Two qubits with ZZ coupling, and one mode with anisotropic coupling

With Pauli matrices X, Y, Z and an untruncated oscillator a, in units of a's quantum,
H = 0.25Z₁ + 0.5Z₂ + 0.5Z₁Z₂ + a†a + [(0.8(X₁ + X₂) − 0.4i(Y₁ + Y₂))a† + h.c.].
Bound the ground energy E from below, by sums of squares and by constraints on the ground state's moments.

Bounds are rounded outwards (lower ones down, upper ones up). Gaps and percentages come from the printed numbers, unless stated otherwise.

H is real and commutes with Z₁Z₂(−1)^(a†a). A Ritz state with up to 16 quanta gives E ≤ −2.68810330, which is S ≈ 1.94 below the uncoupled level at −0.750. Dropping the square A†A with A = 0.8(X₁ + X₂) − 0.4i(Y₁ + Y₂) + a leaves −1.6 − 0.39Z₁ − 0.14Z₂ − 1.28X₁X₂ − 0.32Y₁Y₂ + 0.5Z₁Z₂, so E ≥ −3.7195, a gap of 0.53 S.

Any other squares A†A may be dropped too, if what remains acts on the qubits alone. Letting A combine a, a† and qubit operators of the same symmetry gives −2.8850, closing 81% of that gap. Further terms in A, the best pair first, with the runners-up in brackets:
Z₁Z₂a and Z₁Z₂a†: −2.7166, 97% closed (in their place, the pair with Y₁Y₂a would reach about −2.7203 and that with Z₁a −2.8006).

Pruned and rounded, such a certificate is H = R + Σ Qᵢⱼvᵢ†vⱼ, with Q positive semidefinite and given by its lower triangle:
v = (X₁, iY₁, X₂, iY₂, X₁Z₂, iY₁Z₂, Z₁X₂, iZ₁Y₂, a, a†, Z₁Z₂a),
Q = [0.43; −0.017, 0.239; 0.287, −0.024, 0.421; −0.07, 0.105, −0.096, 0.183; −0.012, −0.103, −0.023, −0.162, 0.192; −0.058, 0.016, −0.095, 0.031, −0.076, 0.376; −0.039, −0.23, −0.023, −0.101, 0.129, −0.081, 0.268; −0.089, 0.01, −0.032, 0.043, −0.083, 0.238, −0.115, 0.376; 0.343, −0.136, 0.35, −0.159, 0.052, −0.026, 0.07, −0.019, 0.425; 0.104, 0.131, 0.091, 0.08, −0.103, −0.051, −0.135, −0.037, 0, 0.136; −0.025, 0.051, −0.018, 0.065, −0.133, 0.353, −0.161, 0.359, 0, 0, 0.439].
Expanding reproduces H's terms with oscillators, here up to adjoints:
X₁a: 0.343 + 0.104 + 0.353 = 0.8
iY₁a: 0.136 + 0.131 + 0.133 = 0.4
X₂a: 0.35 + 0.091 + 0.359 = 0.8
iY₂a: 0.159 + 0.08 + 0.161 = 0.4
a†a: 0.425 + 0.136 + 0.439 = 1
X₁Z₂a: 0.051 + 0.052 − 0.103 = 0
iY₁Z₂a: 0.025 + 0.026 − 0.051 = 0
Z₁X₂a: 0.065 + 0.07 − 0.135 = 0
iZ₁Y₂a: 0.018 + 0.019 − 0.037 = 0
What remains is R = −2.621 + 0.024Z₁ + 0.07Z₂ − 0.266X₁X₂ − 0.1Y₁Y₂ − 0.088Z₁Z₂, whose lowest eigenvalue gives E ≥ −2.902. This short version closes 79% of the first gap.

Allowing every A that is linear in the oscillator is the same as minimizing ⟨H⟩ over moments of degree 2 with all ⟨A†A⟩ ≥ 0, and gives −2.7146. An eigenstate also has ⟨[H, O]⟩ = 0, which that optimum violates. Of the most violated cases, these four gain most, with shares from unrounded bounds:
[H, X₁a] = −0.8 − 0.4Z₁ − 0.8X₁X₂ + 0.4iX₁Y₂ − X₁a + 0.5iY₁a + iY₁Z₂a + 0.8(Z₁a² − Z₁a†a) has the mean 0.19. Imposed alone, it closes 50% of what is left.
[H, X₂a] = −0.8 − 0.4Z₂ − 0.8X₁X₂ + 0.4iY₁X₂ − X₂a + iY₂a + iZ₁Y₂a + 0.8(Z₂a² − Z₂a†a) has the mean 0.16. Imposed alone, it closes 38% of what is left.
[H, X₁Z₂a] = −0.8Z₂ + 0.4(X₁X₂ − Z₁Z₂) − 0.8iX₁Y₂ + iY₁a − X₁Z₂a + 0.5iY₁Z₂a − 0.8(X₁X₂a² − X₁X₂a†a − Z₁Z₂a² + Z₁Z₂a†a) − 1.6i(X₁Y₂a² + X₁Y₂a†a) has the mean −0.11. Imposed alone, it closes 19% of what is left.
[H, Z₁X₂a] = −0.8Z₁ + 0.4(X₁X₂ − Z₁Z₂) − 0.8iY₁X₂ + iY₂a − Z₁X₂a + iZ₁Y₂a − 0.8(X₁X₂a² − X₁X₂a†a − Z₁Z₂a² + Z₁Z₂a†a) − 1.6i(Y₁X₂a² + Y₁X₂a†a) has the mean 0.050. Imposed alone, it closes 3.9% of what is left.
A ground state has ⟨O†[H, O]⟩ ≥ 0 as well, since O cannot lower its energy. One case limits the fourth moment:
O = a²: ⟨1.6(X₁a†²a + X₂a†²a) − 0.8i(Y₁a†²a + Y₂a†²a) + 2a†²a²⟩ ≤ 0.

In the table O runs over the products whose commutator fits the degree, and ⟨Oᵢ†[H, Oⱼ]⟩ is a positive matrix.
constraints | moments | lower bound | gap/S | time
degree 2: squares | 27 | −2.7146 | 0.014 | 10 ms
and [H, O] | 27 | −2.6942 | 0.0031 | 20 ms
and O†[H, O] | 27 | −2.6942 | 0.0031 | 40 ms
degree 4: squares alone | 65 | −2.7146 | 0.014 | 60 ms
and O†[H, O] for O = a² | 65 | −2.6900 | 9.8e-4 | 30 ms
and [H, O] | 65 | −2.68895 | 4.4e-4 | 40 ms
and O†[H, O] | 65 | −2.68810336* | 3.1e-8 | 0.2 s
*Proved, but the solver was too inaccurate to tell whether these constraints give more.
Squares of degree 4 alone gain nothing, as their quartic terms cannot cancel. The solver's residuals are bounded with the ground state's ‖aᵏψ‖ ≤ 2.4ᵏ, which follows from taking those powers for O. Maximizing ⟨H⟩ under the last row's constraints gives E ≤ −2.6857 with no trial state.

With ⟨H⟩ held below the Ritz bound, the sixth row encloses these moments of the equal mixture of ground states:
moment | first row's optimum (uncertified) | proved
⟨Z₁⟩ | −0.067 | [−0.022, −0.019]
⟨Z₂⟩ | −0.209 | [−0.156, −0.149]
⟨Z₁Z₂⟩ | −0.178 | [−0.108, −0.102]
⟨X₁a⟩ | −1.518 | [−1.53, −1.51]
⟨iY₁a⟩ | −0.036 | [−0.098, −0.091]
⟨X₂a⟩ | −1.486 | [−1.513, −1.502]
⟨iY₂a⟩ | −0.018 | [−0.080, −0.069]
⟨a²⟩ | 2.381 | [2.34, 2.37]
⟨a†a⟩ | 2.345 | [2.41, 2.45]